Low levels of a potential that changes its power in four dimensions, bounded by tangent power laws

In the continuum in four dimensions, H = −∇² + V(r) (ħ = 1, mass ½), with V(r) = 30r²/(1 + r). A level (n,ℓ) has n radial nodes and angular momentum ℓ. Bound (0,0), (0,1), (1,1), (0,3), (2,0), (0,4), (2,1), (1,3) and (3,0), with errors relative to each level's kinetic energy.

Bounds are rounded outwards (lower ones down, upper ones up). Errors and gaps come from the printed numbers.

Here V′ = 30r(2 + r)/(1 + r)² is positive, and V″ = 60/(1 + r)³. If V is a convex function of h(r), each tangent c + a h lies below V and bounds every level from below, by min–max. Concavity gives upper bounds. Any contact radius t is valid. The tables round the best t, and give the tangent's a and c, the level in the potential a h, and the bound that results. Errors are measured from the middle of the node count's intervals, in the last table.

For h = −1/r, rV″ + 2V′ = 60r(3 + 3r + r²)/(1 + r)³ is positive, so V is convex in h. Then a = 30t³(2 + t)/(1 + t)² and c = 30t²(3 + 2t)/(1 + t)². The Coulomb levels give E ≥ c − 0.25a²/N², with N = n + ℓ + 1.5. This is best where t³V′ = 30t⁴(2 + t)/(1 + t)² equals 2N².
level | N | t | a | c | level of a h | lower | error
(0,0) | 1.5 | 0.62 | 7.138 | 18.631 | −5.661 | 12.97 | 46%
(0,1) | 2.5 | 0.84 | 14.916 | 29.261 | −8.899 | 20.36 | 29%
(1,1) | 3.5 | 1.03 | 24.104 | 39.08 | −11.86 | 27.2 | 56%
(0,3) | 4.5 | 1.19 | 33.625 | 47.655 | −13.959 | 33.6 | 18%
(2,0) | 3.5 | 1.03 | 24.104 | 39.08 | −11.86 | 27.2 | 81%
(0,4) | 5.5 | 1.35 | 44.775 | 56.43 | −16.57 | 39.8 | 14%
(2,1) | 4.5 | 1.19 | 33.625 | 47.655 | −13.959 | 33.6 | 68%
(1,3) | 5.5 | 1.35 | 44.775 | 56.43 | −16.57 | 39.8 | 38%
(3,0) | 4.5 | 1.19 | 33.625 | 47.655 | −13.959 | 33.6 | 86%

For h = r², rV″ − V′ = −30r²(3 + r)/(1 + r)³ is negative, so V is concave in h. Then a = 15(2 + t)/(1 + t)² and c = 15t³/(1 + t)². The oscillator gives E ≤ c + M√a, with M = 4n + 2ℓ + 4. This is best where t³V′ = 30t⁴(2 + t)/(1 + t)² equals 0.5M².
level | M | t | a | c | level of a h | upper | error
(0,0) | 4 | 0.74 | 13.575 | 2.008 | 14.738 | 16.75 | 7.2%
(0,1) | 6 | 0.94 | 11.718 | 3.310 | 20.539 | 23.85 | 5.5%
(1,1) | 10 | 1.27 | 9.519 | 5.96 | 30.85 | 36.9 | 10%
(0,3) | 10 | 1.27 | 9.5189 | 5.963 | 30.853 | 36.82 | 3.8%
(2,0) | 12 | 1.42 | 8.760 | 7.33 | 35.52 | 42.9 | 13%
(0,4) | 12 | 1.42 | 8.7596 | 7.334 | 35.516 | 42.85 | 3.3%
(2,1) | 14 | 1.57 | 8.108 | 8.79 | 39.86 | 48.7 | 12%
(1,3) | 14 | 1.57 | 8.108 | 8.79 | 39.86 | 48.7 | 8.3%
(3,0) | 16 | 1.7 | 7.613 | 10.11 | 44.15 | 54.3 | 14%

For h = r, V″ = 60/(1 + r)³ is positive, so V is convex in h. Then a = 30t(2 + t)/(1 + t)² and c = −30t²/(1 + t)². By scaling, E ≥ c + ε a^(2/3), where ε is a node-count bound for −∇² + r.
level | ε | t | a | c | level of a h | lower | error
(0,0) | 2.872 | 0.71 | 19.7404 | −5.172 | 20.978 | 15.80 | 6.2%
(0,1) | 3.8175 | 0.91 | 21.7765 | −6.8098 | 29.7695 | 22.95 | 3.5%
(1,1) | 5.2629 | 1.22 | 23.913 | −9.060 | 43.683 | 34.62 | 5.2%
(0,3) | 5.429 | 1.25 | 24.074 | −9.259 | 45.264 | 36.00 | 1.6%
(2,0) | 5.8671 | 1.35 | 24.568 | −9.90 | 49.58 | 39.6 | 7.1%
(0,4) | 6.1486 | 1.41 | 24.835 | −10.269 | 52.338 | 42.06 | 1.2%
(2,1) | 6.5415 | 1.49 | 25.161 | −10.742 | 56.169 | 45.42 | 5.3%
(1,3) | 6.6696 | 1.52 | 25.276 | −10.915 | 57.443 | 46.52 | 3.0%
(3,0) | 7.0977 | 1.61 | 25.60 | −11.42 | 61.65 | 50.2 | 6.1%

A validated node count gives the true levels. They are shown with the gap between the best bounds above, the uncertified kinetic energy and mean radius, and the local power 1 + rV″/V′ there:
level | E between | envelope gap | ⟨T⟩ | ⟨r⟩ | power
(0,0) | 16.237 and 16.238 | 13% | 7.09 | 0.704 | 1.43
(0,1) | 23.302 and 23.303 | 9.0% | 9.99 | 0.909 | 1.36
(1,1) | 35.378 and 35.379 | 16% | 14.7 | 1.21 | 1.28
(0,3) | 36.243 and 36.244 | 5.4% | 15.1 | 1.25 | 1.27
(2,0) | 40.78 and 40.79 | 20% | 16.7 | 1.34 | 1.26
(0,4) | 42.275 and 42.276 | 4.5% | 17.5 | 1.40 | 1.25
(2,1) | 46.416 and 46.417 | 17% | 18.8 | 1.48 | 1.23
(1,3) | 47.104 and 47.105 | 11% | 19.2 | 1.51 | 1.23
(3,0) | 51.46 and 51.47 | 20% | 20.7 | 1.60 | 1.21

Of the eight steps between these levels in order of energy, the envelopes prove (0,0) < (0,1), (0,1) < (1,1), (0,3) < (2,0), (0,4) < (2,1) and (1,3) < (3,0).